Interstitial ordering on the simple cubic lattice, with a hard core, V₄, V₅, V₆ and V₇

The infinite simple cubic lattice consists of the integer points (x, y, z), with metric R² = x² + y² + z². Each site has an occupation n = 0 or 1, and H = Σ V nᵢnⱼ, counting each pair once, with couplings labelled by symmetry class. No two particles may form a pair of class 1, 2 or 3. The particles model guest atoms in the tetrahedral holes of an fcc metal, ignoring any lower symmetry of the host.

class | R² | example | pairs per site
1 | 1 | (0,0,0) to (1,0,0) | 3
2 | 2 | (0,0,0) to (1,1,0) | 6
3 | 3 | (0,0,0) to (1,1,1) | 4
4 | 4 | (0,0,0) to (2,0,0) | 3
5 | 5 | (0,0,0) to (2,1,0) | 12
6 | 6 | (0,0,0) to (2,1,1) | 12
7 | 8 | (0,0,0) to (2,2,0) | 6

Bound the least energy per site E₀ at each filling θ from 0 to close packing, for (V₄, V₅, V₆, V₇) = (3, −2, −2, 2), (5, −3, 4, 3), (3, 1, −2, 2) and (8, −3, 4, −3).

With spatial averages θ = ⟨n⟩ and P = ⟨nᵢnⱼ⟩, the energy per site is E = 3V₄P₄ + 12V₅P₅ + 12V₆P₆ + 6V₇P₇. An inequality that holds in every state of a small cluster can be averaged over all the cluster's symmetry images. That makes it a linear constraint on these moments in any configuration, periodic or not. Below, a, b, c, … are the values on a cluster's sites, in order, and brackets give the classes of their pairs. Coexisting domains of two structures attain the chord between their points (θ, E). Kanamori's method proves a chord to be E₀ by writing E minus the chord as a sum of nonnegative terms.

For (3, −2, −2, 2), E = 9P₄ − 24P₅ − 24P₆ + 12P₇. A search of periodic cells suggests these structures, with moments (θ, P₄, P₅, P₆, P₇):
I: the empty lattice; (0, 0, 0, 0, 0); E = 0
II: particles only where 4x − y − 2z ≡ 0 mod 9 (9-site cell); (1/9, 0, 1/36, 1/36, 0); E = −4/3
III: particles only at (0,0,0), (2,1,0), (2,3,0), (0,2,1), (1,0,2), (3,0,2), (2,2,2), (0,2,3), with periods (4,0,0), (0,4,0), (0,0,4) (64-site cell); (1/8, 1/32, 1/32, 1/32, 0); E = −39/32

On the 5-site cluster a (1,0,0), b (0,1,0), c (2,2,0), d (1,0,1), e (0,1,1) [ab, ad, ae, bd, be, de excluded; ac, bc in class 5; cd, ce in 6], the integer N = a+b−c+d+e has ⟨N⟩ = 3θ and ⟨N²⟩ = 5θ − 4P₅ − 4P₆, so N(N−1) ≥ 0 gives L₁ = θ − 2P₅ − 2P₆ ≥ 0.
Chord I–II is exact, as E + 12θ = 12L₁ + 9P₄ + 12P₇ ≥ 0.
On the 10-site cluster a (0,0,−1), b (1,0,−1), c (0,−1,0), d (1,−1,0), e (0,0,0), f (1,0,0), g (0,1,0), k (1,1,0), l (0,0,1), m (1,0,1), add these lines, whose means follow the arrows:
  −(a + b + c + d + e + f + g + k + l + m) → −10θ
  al + bm + cg + dk → 4P₄
  am + bl + ck + dg → 4P₅
Over 19 allowed states the least sum is −1, so L₂ = 1 − 10θ + 4P₄ + 4P₅ ≥ 0.
On a (0,0,−2), b (0,0,−1), c (0,−2,0), d (0,−1,0), e (−2,0,0), f (−1,0,0), g (0,0,0), k (1,0,0), l (2,0,0), m (0,1,0), o (0,2,0), p (0,0,1), r (0,0,2), add:
  2(a + c + e + l + o + r) → 12θ
  4(bp + dm + fk) − 2(ag + cg + eg + gl + go + gr) → 0, in class 4
  −2(ad + af + ak + am + bc + be + bl + bo + cf + ck + cp + de + dl + dr + em + ep + fo + fr + ko + kr + lm + lp + mr + op) → −48P₅
  ac + ae + al + ao + ce + cl + cr + eo + er + lo + lr + or → 12P₇
Over 368 allowed states the least sum is 0, so L₃ = θ − 4P₅ + P₇ ≥ 0.
Chord II–III is exact, as E − ((33/4)θ − 9/4) = 12L₁ + (9/4)L₂ + (9/4)L₃ + (39/4)P₇ ≥ 0.
On the cube a (0,0,0), b (1,0,0), c (0,1,0), d (1,1,0), e (0,0,1), f (1,0,1), g (0,1,1), k (1,1,1), add:
  −(a + b + c + d + e + f + g + k) → −8θ
Over 9 allowed states the least sum is −1, so L₄ = 1 − 8θ ≥ 0.
Also 1/8 − θ = (1/8)L₄, so III is close-packed.

So at chemical potential μ the ground state has θ = 1/9 for −12 < μ < 33/4. A linear program at fixed θ also bounds E₀, starting from the range that the one-site moment leaves each term alone (Fréchet's inequalities). The table gives its bound at the θ of II and III as larger clusters are admitted, and the worst gap there, relative to |E| = 4/3 of II.

θ | 1/9 | 1/8 | gap
each term alone (Fréchet) | −16/3 | −6 | 359%
plus L on ≤ 5 sites | −4/3 | −3/2 | 21%
plus L on ≤ 8 sites | −4/3 | −3/2 | 21%
plus L on ≤ 10 sites | −4/3 | −3/2 | 21%
plus L on ≤ 13 sites | −4/3 | −39/32 | 0

For (5, −3, 4, 3), E = 15P₄ − 36P₅ + 48P₆ + 18P₇. The candidates are:
I: θ = 0, E = 0
IV: particles only where 6x + 5y − 3z ≡ 0 mod 15 (15-site cell); (1/15, 0, 1/90, 0, 0); E = −2/5
V: particles only at (0,0,0), with periods (2,0,0), (1,2,0), (1,0,2) (8-site cell); (1/8, 1/24, 1/24, 0, 1/24); E = −1/8

On a (0,0,0), b (2,1,0), c (1,2,0), d (2,0,1), e (0,2,1), f (1,0,2), g (0,1,2), add:
  a → θ
  −(ab + ac + ad + ae + af + ag) → −6P₅
  be + bf + cd + cg + dg + ef → 6P₆
  bg + cf + de → 3P₇
Over 36 allowed states the least sum is 0, so L₅ = θ − 6P₅ + 6P₆ + 3P₇ ≥ 0.
Chord I–IV is exact, as E + 6θ = 6L₅ + 15P₄ + 12P₆ ≥ 0.
On a (0,−1,0), b (−1,0,0), c (0,0,0), d (1,0,0), e (0,1,0), f (0,0,2) [ab, ac, ad, bc, be, cd, ce, de excluded; ae, bd, cf in 4; af, bf, df, ef in 5], N = a+b+c+d+e−f has ⟨N⟩ = 4θ and ⟨N²⟩ = 6θ + 2P₄ − 8P₅, so N(N−1) ≥ 0 gives L₆ = θ + P₄ − 4P₅ ≥ 0.
On a (0,0,0), b (2,0,0), c (0,1,0), d (2,1,0), e (1,2,0), f (0,0,1), g (2,0,1), k (0,2,1), l (2,2,1), m (1,0,2), o (0,1,2), p (2,1,2), add:
  a + b → 2θ
  ab → P₄
  −(ad + ae + ag + ak + am + ao + bc + be + bf + bl + bm + bp) → −12P₅
  cl + cm + dk + dm + ef + eg + eo + ep + fp + go + km + lm → 12P₆
  cp + do + em + fl + gk → 5P₇
Over 154 allowed states the least sum is 0, so L₇ = 2θ + P₄ − 12P₅ + 12P₆ + 5P₇ ≥ 0.
On a (1,0,0), b (0,1,0), c (2,1,0), d (1,2,0), e (0,0,1), f (2,0,1), g (1,1,1), k (0,2,1), l (2,2,1), m (1,0,2), o (0,1,2), p (2,1,2), r (1,2,2), add:
  −(a + b + c + d + e + f + g + k + l + m + o + p + r) → −13θ
  ad + am + bc + bo + cp + dr + ef + ek + fl + kl + mr + op → 12P₄
  ak + al + ao + ap + bf + bl + bm + br + ce + ck + cm + cr + de + df + do + dp + ep + er + fo + fr + km + kp + lm + lo → 24P₆
  ar + bp + co + dm + el + fk → 6P₇
Over 109 allowed states the least sum is −1, so L₈ = 1 − 13θ + 12P₄ + 24P₆ + 6P₇ ≥ 0.
Chord IV–V is not proved: E − ((33/7)θ − 68/77) = (236/77)L₅ + (177/77)L₆ + (54/77)L₇ + (68/77)L₈ + (108/77)P₄ ≥ 0 falls 13/77 short, at moments (1/11, 0, 1/44, 1/132, 0) for which no structure was found.

For (3, 1, −2, 2), E = 9P₄ + 12P₅ − 24P₆ + 12P₇. The candidates are:
I: θ = 0, E = 0
VI: particles only where 3x + 5y − z ≡ 0 mod 12 (12-site cell); (1/12, 0, 0, 1/36, 1/72); E = −1/2
VII: particles only where 3x + 5y − z ≡ 0 mod 10 (10-site cell); (1/10, 1/30, 0, 1/30, 0); E = −1/2
II: θ = 1/9, E = −1/3
III: θ = 1/8, E = −3/32

On a (0,0,0), b (2,0,0), c (1,1,0), d (0,2,0), e (2,2,0), f (1,0,1), g (0,1,1), k (2,1,1), l (1,2,1), m (0,0,2), o (2,0,2), p (1,1,2), r (0,2,2), s (2,2,2), add:
  c + f + g + k + l + p → 6θ
  ab + ad + am + be + bo + de + dr + es + mo + mr + os + rs − 2(cp + fl + gk) → 6P₄
  −(ak + al + ap + bg + bl + bp + cm + co + cr + cs + df + dk + dp + ef + eg + ep + fr + fs + go + gs + km + kr + lm + lo) → −24P₆
  ae + ao + ar + bd + bm + bs + dm + ds + eo + er + ms + or → 12P₇
Over 355 allowed states the least sum is 0, so L₉ = θ + P₄ − 4P₆ + 2P₇ ≥ 0.
Chord I–VI is exact, as E + 6θ = 6L₉ + 3P₄ + 12P₅ ≥ 0.
On a (0,0,−1), b (1,0,−1), c (0,1,−1), d (1,1,−1), e (0,−1,0), f (1,−1,0), g (−1,0,0), k (2,0,0), l (−1,1,0), m (2,1,0), o (0,2,0), p (1,2,0), r (0,0,1), s (1,0,1), t (0,1,1), u (1,1,1), add:
  a + b + c + d + r + s + t + u → 8θ
  −(as + at + br + bu + cr + cu + ds + dt) → −8P₅
  −(am + ap + bl + bo + cf + ck + de + dg + eu + ft + gu + kt + ls + mr + os + pr) − 2(au + bt + cs + dr) → −24P₆
Over 171 allowed states the least sum is 0, so L₁₀ = θ − P₅ − 3P₆ ≥ 0.
On a (0,−1,−1), b (−1,0,−1), c (0,0,−1), d (1,0,−1), e (0,1,−1), f (−1,−1,0), g (0,−1,0), k (1,−1,0), l (−1,0,0), m (0,0,0), o (1,0,0), p (−1,1,0), r (0,1,0), s (1,1,0), t (0,−1,1), u (−1,0,1), v (0,0,1), w (1,0,1), β (0,1,1), add:
  −2(a + b + d + e + f + k + p + s + t + u + w + β) − 3(c + g + l + m + o + r + v) → −45θ
  3(cv + gr + lo) + ae + at + bd + bu + dw + eβ + fk + fp + ks + ps + tβ + uw → 21P₄
  2(ar + av + bo + bv + ct + cu + cw + cβ + dl + dv + eg + ev + fo + fr + gp + gs + gβ + kl + kr + ls + lw + op + ou + rt) → 48P₅
  ap + as + au + aw + bk + bs + bt + bβ + df + dp + dt + dβ + ef + ek + eu + ew + fw + fβ + ku + kβ + pt + pw + st + su → 24P₆
  aβ + bw + du + et + fs + kp → 6P₇
Over 154 allowed states the least sum is −3, so L₁₁ = 1 − 15θ + 7P₄ + 16P₅ + 8P₆ + 2P₇ ≥ 0.
Chord VI–VII is exact, as E + 1/2 = (11/2)L₉ + 2L₁₀ + (1/2)L₁₁ + 6P₅ ≥ 0.
On a (1,1,−1), b (0,0,0), c (1,0,0), d (2,0,0), e (0,1,0), f (1,1,0), g (2,1,0), k (0,2,0), l (1,2,0), m (2,2,0), o (0,0,1), p (1,0,1), r (0,1,1), s (1,1,1), t (2,1,1), u (1,2,1), v (2,2,1), w (1,1,2), add:
  d + k − (b + c + e + f + g + l + m + p + r + s + t + u) → −10θ
  cl + eg + pu + rt → 4P₄
  bg + bl + cm + cu + em + et + gr + lp + ot + ou + pv + rv − (do + dv + ko + kv) → 8P₅
  bt + bu + mp + mr − (ao + av + dr + du + dw + kp + kt + kw) → −4P₆
  bm + ov → 2P₇
Over 145 allowed states the least sum is −1, so L₁₂ = 1 − 10θ + 4P₄ + 8P₅ − 4P₆ + 2P₇ ≥ 0.
Chord VII–II is exact, as E − (15θ − 2) = L₉ + 4L₁₀ + 2L₁₂ + 6P₇ ≥ 0.
Chord II–III is exact, as E − ((69/4)θ − 9/4) = (1/4)L₃ + 5L₁₀ + (9/4)L₁₂ + (29/4)P₇ ≥ 0.
So θ = 1/12 for −6 < μ < 0, θ = 1/10 for 0 < μ < 15 and θ = 1/9 for 15 < μ < 69/4. At θ = 1/12 the linear program's bound, with Fréchet's inequalities always kept, drops from −1/2 to −53/84 without L₉. No other single L matters there.

For (8, −3, 4, −3), E = 24P₄ − 36P₅ + 48P₆ − 18P₇. The candidates are:
I: θ = 0, E = 0
VIII: particles only at (0,0,0), (0,1,2), with periods (2,0,2), (2,0,−2), (0,3,0) (24-site cell); (1/12, 0, 1/72, 0, 1/18); E = −3/2
V: θ = 1/8, E = −5/4

On a (0,0,0), b (1,0,0), c (0,1,0), d (2,2,0) [ab, ac, bc excluded; bd, cd in 5; ad in 7], N = a+b+c−d has ⟨N⟩ = 2θ and ⟨N²⟩ = 4θ − 4P₅ − 2P₇, so N(N−1) ≥ 0 gives L₁₃ = θ − 2P₅ − P₇ ≥ 0.
Chord I–VIII is exact, as E + 18θ = 18L₁₃ + 24P₄ + 48P₆ ≥ 0.
On a (0,−1,−1), b (−1,0,−1), c (0,0,−1), d (1,0,−1), e (0,1,−1), f (0,−1,0), g (1,−1,0), k (−1,0,0), l (1,0,0), m (2,0,0), o (−1,1,0), p (0,1,0), r (1,1,0), s (0,2,0), t (0,−1,1), u (−1,0,1), v (0,0,1), w (1,0,1), β (0,1,1), add:
  2(c + v) + f + k + m + s → 8θ
  2(ae + bd + tβ + uw) + dw + eβ + gr + or → 12P₄
  −(cm + cs + dk + ef + fm + fo + fr + fβ + gk + kr + ks + kw + ls + mp + mv + sv) − 2(av + bv + ct + cu + cw + cβ + dv + ev) → −32P₅
  2(am + bs + mt + su) → 8P₆
  −2ms → −2P₇
Over 247 allowed states the least sum is 0, so L₁₄ = 4θ + 6P₄ − 16P₅ + 4P₆ − P₇ ≥ 0.
On a (0,0,−1), b (1,0,−1), c (2,0,−1), d (1,1,−1), e (0,−1,0), f (1,−1,0), g (2,−1,0), k (0,0,0), l (1,0,0), m (2,0,0), o (0,1,0), p (1,1,0), r (2,1,0), s (1,2,0), t (1,−1,1), u (0,0,1), v (1,0,1), w (2,0,1), β (0,1,1), γ (1,1,1), ζ (2,1,1), η (1,0,2), add:
  −2(b + d + f + k + m + t) − 3(o + r + u + w) − 4(l + p + v + β + γ + ζ) → −48θ
  4βζ + 2(au + bv + cw + dγ + eo + fp + gr + km + or + tγ + uw) + ls + lη → 28P₄
  3(oζ + rβ + uζ + wβ) + 2(bγ + dv + dβ + dζ + fγ + pt + tβ + tζ) + aβ + bu + bw + cζ + eβ + fo + fr + gζ + kr + kw + mo + mu − 2(am + ck + em + gk) → 32P₅
  3(kζ + mβ) + 2(as + bβ + bζ + cs + eη + fβ + fζ + gη + ow + ru) + du + dw + ot + rt → 30P₆
  −(aw + cu + er + go) − 2sη → −6P₇
Over 359 allowed states the least sum is −4, so L₁₅ = 2 − 24θ + 14P₄ + 16P₅ + 15P₆ − 3P₇ ≥ 0.
On the sites of L₁₅, add:
  −4(b + f + k + m + o + r + u + w) − 6(l + p + v + β + γ + ζ) → −68θ
  6βζ + 4(bv + fp + km) + 2(au + cw + dγ + eo + gr + or + tγ + uw) + ls + lη → 36P₄
  4(bγ + fγ + oζ + rβ + uζ + wβ) + 2(aβ + bu + bw + cζ + eβ + fo + fr + gζ + kr + kw + mo + mu) − 2(am + bt + ck + df + em + gk) → 36P₅
  6(bβ + bζ + fβ + fζ) + 4(kζ + mβ) + 2(as + cs + eη + gη + ow + ru) − 2(ar + co + ew + gu) → 36P₆
  −2(aw + cu + er + go + sη) → −10P₇
Over 359 allowed states the least sum is −6, so L₁₆ = 3 − 34θ + 18P₄ + 18P₅ + 18P₆ − 5P₇ ≥ 0.
Chord VIII–V is not proved: E − (6θ − 132/61) = (794/61)L₁₃ + (98/61)L₁₄ + (42/61)L₁₅ + (16/61)L₁₆ + (1618/61)P₆ ≥ 0 falls 10/61 short, at moments (6/61, 1/122, 3/122, 0, 3/61) for which no structure was found.
At θ = 1/12 the linear program's bound drops from −3/2 to −33/16 without L₁₃. No other single L matters there.

The searches whose results were kept took 3 s, with candidate clusters and inequalities already listed.